Cutting a C₁₄H₁₂ non-Kekulé diradical with two hexagons into fragments: lower bounds in the Hubbard model

The molecule is C₁₄H₁₂, with the SMILES [CH2]C(=C)c1cc([CH2])c2ccccc2c1. Its 14 carbons, numbered in that order, have one π orbital each, and the 15 bonds are 1–2–3, 4–5–6–7, 8–9–…–14, 2–4, 4–14, 6–8 and 8–13. The Hamiltonian is H = −t Σ hᵢⱼ + U Σ nᵢ↑nᵢ↓, where hᵢⱼ = Σσ (c†ᵢσ cⱼσ + h.c.) hops along a bond. Here t = 1 and U = 12, so energies are in units of t.

We bound E₀, the lowest energy of this finite lattice model with 14 π electrons, using interacting pieces of at most six atoms.

Bounds are rounded outwards (lower ones down, upper ones up). Gaps and percentages come from the printed numbers.

From above, the best determinant found, which breaks spin symmetry with |n↑ − n↓| up to 0.99, gives −2.475 and a matrix-product state of bond dimension 200 gives E₀ ≤ −3.234, with a hopping energy of −6.32. For a lower bound, put xᵢ = nᵢ − 1 and qᵢ = xᵢ²/2. Since Σxᵢ = 0, the on-site terms equal 12Σqᵢ. If H is cut into pieces, E₀ is at least the sum of their lowest eigenvalues, each taken over all electron numbers N and spins S (Anderson's bound).

Start with the stars (an atom and its neighbours). A piece that lies inside a larger one is dropped. Each term is shared equally among those of the 11 pieces that contain it. Like pieces share a row.

piece | how many | N, S | energy ≥
−(h₁₂ + h₂₃) − (1/2)h₂₄ + 12(q₁ + q₃) + 6q₂ + 3q₄ | 1 | 4, 1 | −0.71836
−(1/2)(h₂₄ + h₄₅ + h₄,₁₄) + 6q₂ + 3q₄ + 4(q₅ + q₁₄) | 1 | 4, 1 | −0.49198
−(1/2)(h₄₅ + h₅₆) + 3q₄ + 4(q₅ + q₆) | 3 | 3, 1/2 | −0.37727
−(1/2)(h₄,₁₄ + h₁₃,₁₄) + 3(q₄ + q₁₃) + 4q₁₄ | 1 | 3, 1/2 | −0.39972
−(1/2)(h₅₆ + h₆₈) − h₆₇ + 4(q₅ + q₆) + 12q₇ + 3q₈ | 1 | 4, 1 | −0.66412
−(1/2)(h₆₈ + h₈₉ + h₈,₁₃) + 4(q₆ + q₉) + 3(q₈ + q₁₃) | 2 | 4, 1 | −0.55160
−(1/2)(h₉,₁₀ + h₁₀,₁₁) + 4(q₉ + q₁₀ + q₁₁) | 2 | 3, 1/2 | −0.35386

So E₀ ≥ −0.71836 − 0.49198 − 3×0.37727 − 0.39972 − 0.66412 − 2×0.55160 − 2×0.35386 = −5.21691. The pieces' ground states disagree: ⟨h₅₆⟩ is 0.46 in {5, 6, 7, 8} but 0.63 in {4, 5, 6} (the symmetry-averaged trial state has 0.38), and ⟨q₈⟩ is 0.018 in {5, 6, 7, 8} but 0.066 in {6, 8, 9, 13} (the trial state has 0.023). Moving a little of a term to the piece where it contributes the higher energy raises the sum.

The next table tunes the shares, then adds a free-electron piece that spans the whole graph (its minimum is −Σ|one-electron levels|), and then lets overlapping pieces trade terms Sᵢ·Sⱼ, xᵢxⱼ and longer hops that cancel in the sum. A linking piece is a bond that those rings miss, with its neighbours if that makes at most six.

pieces | how many | atoms in each | equal | tuned | free piece | trades | gap/hopping energy | seconds
bonds | 15 | 2 | −9.928 | −9.617 | −9.594 | −9.594 | 101% | 3.4
stars | 11 | 3–4 | −5.217 | −3.867 | −3.867 | −3.811 | 9.1% | 7.9
connected triples | 21 | 3 | −5.971 | −4.834 | −4.834 | −4.779 | 24% | 14
hexagons with linking pieces | 4 | 4–6 | −4.232 | −3.848 | −3.848 | −3.798 | 8.9% | 24
connected sets of four | 32 | 4 | −5.734 | −3.755 | −3.755 | −3.625 | 6.2% | 68
bonds with all their neighbours | 12 | 4–6 | −4.954 | −3.562 | −3.562 | −3.475 | 3.8% | 47

For the bonds with all their neighbours, the three steps remove 81%, 0% and 5% of the equal shares' gap. The connected sets of four end above the hexagons with linking pieces, although the latter have up to six atoms.

Here is a whole certificate on the bonds with all their neighbours, with the shares from the column “tuned” rounded. A piece's slack is its mean in the trial state less its bound.

piece | copies | N, S | energy ≥ | slack
−(h₁₂ + h₂₃) − 0.67h₂₄ − 0.14(h₄₅ + h₄,₁₄) + 12(q₁ + q₃) + 11.74q₂ + 3.21q₄ + 0.26q₅ − 0.03q₁₄ | 1 | 6, 0 | −0.668 | 0.015
−0.15h₂₄ − 0.38h₄₅ − 0.2h₄,₁₄ − 0.16h₅₆ + 0.11q₂ + 4.09q₄ + 4.45q₅ − 0.04q₆ + 0.41q₁₄ | 1 | 4, 1 or 6, 1 | −0.209 | 0.028
−0.18h₂₄ − 0.24h₄₅ − 0.45h₄,₁₄ − 0.21h₁₃,₁₄ + 0.15q₂ + 4.83q₄ + 0.56q₅ − 0.06q₁₃ + 5.47q₁₄ | 1 | 4, 1 or 6, 1 | −0.255 | 0.034
−0.24h₄₅ − 0.58h₅₆ − 0.56h₆₇ − 0.31h₆₈ − 0.07q₄ + 6.58q₅ + 6.6q₆ + 6.61q₇ + 0.15q₈ | 1 | 5, 1/2 | −0.393 | 0.027
−0.21(h₄,₁₄ + h₈,₁₃) − 0.22h₁₂,₁₃ − 0.44h₁₃,₁₄ − 0.06q₄ + 0.23q₈ + 0.42q₁₂ + 4.61q₁₃ + 5.36q₁₄ | 1 | 5, 1/2 | −0.262 | 0.039
−0.26h₅₆ − 0.44h₆₇ − 0.41h₆₈ − 0.18h₈₉ − 0.15h₈,₁₃ + 0.15q₅ + 5.36q₆ + 5.39q₇ + 4.11q₈ + 0.34q₉ − 0.03q₁₃ | 1 | 5, 1/2 or 7, 1/2 | −0.330 | 0.030
−0.17h₆₈ − 0.44h₈₉ − 0.18h₈,₁₃ − 0.25h₉,₁₀ + 0.1q₆ + 4.4q₈ + 5.66q₉ + 0.19q₁₀ + 0.16q₁₃ | 1 | 5, 1/2 | −0.250 | 0.034
−0.11h₆₈ − 0.14h₈₉ − 0.27h₈,₁₃ − 0.13(h₁₂,₁₃ + h₁₃,₁₄) − 0.02q₆ + 3.17q₈ + 0.27q₉ + 0.17q₁₂ + 2.9q₁₃ + 0.23q₁₄ | 1 | 5, 1/2 or 7, 1/2 | −0.181 | 0.029
−0.24h₈₉ − 0.51h₉,₁₀ − 0.26h₁₀,₁₁ − 0.06q₈ + 5.8q₉ + 5.87q₁₀ + 0.33q₁₁ | 1 | 4, 0 | −0.259 | 0.024
−0.19h₈,₁₃ − 0.24h₁₁,₁₂ − 0.43h₁₂,₁₃ − 0.22h₁₃,₁₄ + 0.21q₁₁ + 5.61q₁₂ + 4.47q₁₃ + 0.56q₁₄ | 1 | 5, 1/2 | −0.259 | 0.031
−0.24h₉,₁₀ − 0.49h₁₀,₁₁ − 0.27h₁₁,₁₂ − 0.07q₉ + 5.63q₁₀ + 5.8q₁₁ + 0.39q₁₂ | 1 | 4, 0 | −0.258 | 0.022
−0.25h₁₀,₁₁ − 0.49h₁₁,₁₂ − 0.22h₁₂,₁₃ + 0.31q₁₀ + 5.66q₁₁ + 5.41q₁₂ − 0.05q₁₃ | 1 | 4, 0 | −0.247 | 0.023

So E₀ ≥ −0.668 − 0.209 − 0.255 − 0.393 − 0.262 − 0.330 − 0.250 − 0.181 − 0.259 − 0.259 − 0.258 − 0.247 = −3.571. The slacks add up to 0.336, which is this certificate's gap up to rounding, and 12% of that lies in the piece on {4, 8, 12, 13, 14}. The best entry in the table of all the cuts gives −3.475 ≤ E₀ ≤ −3.234.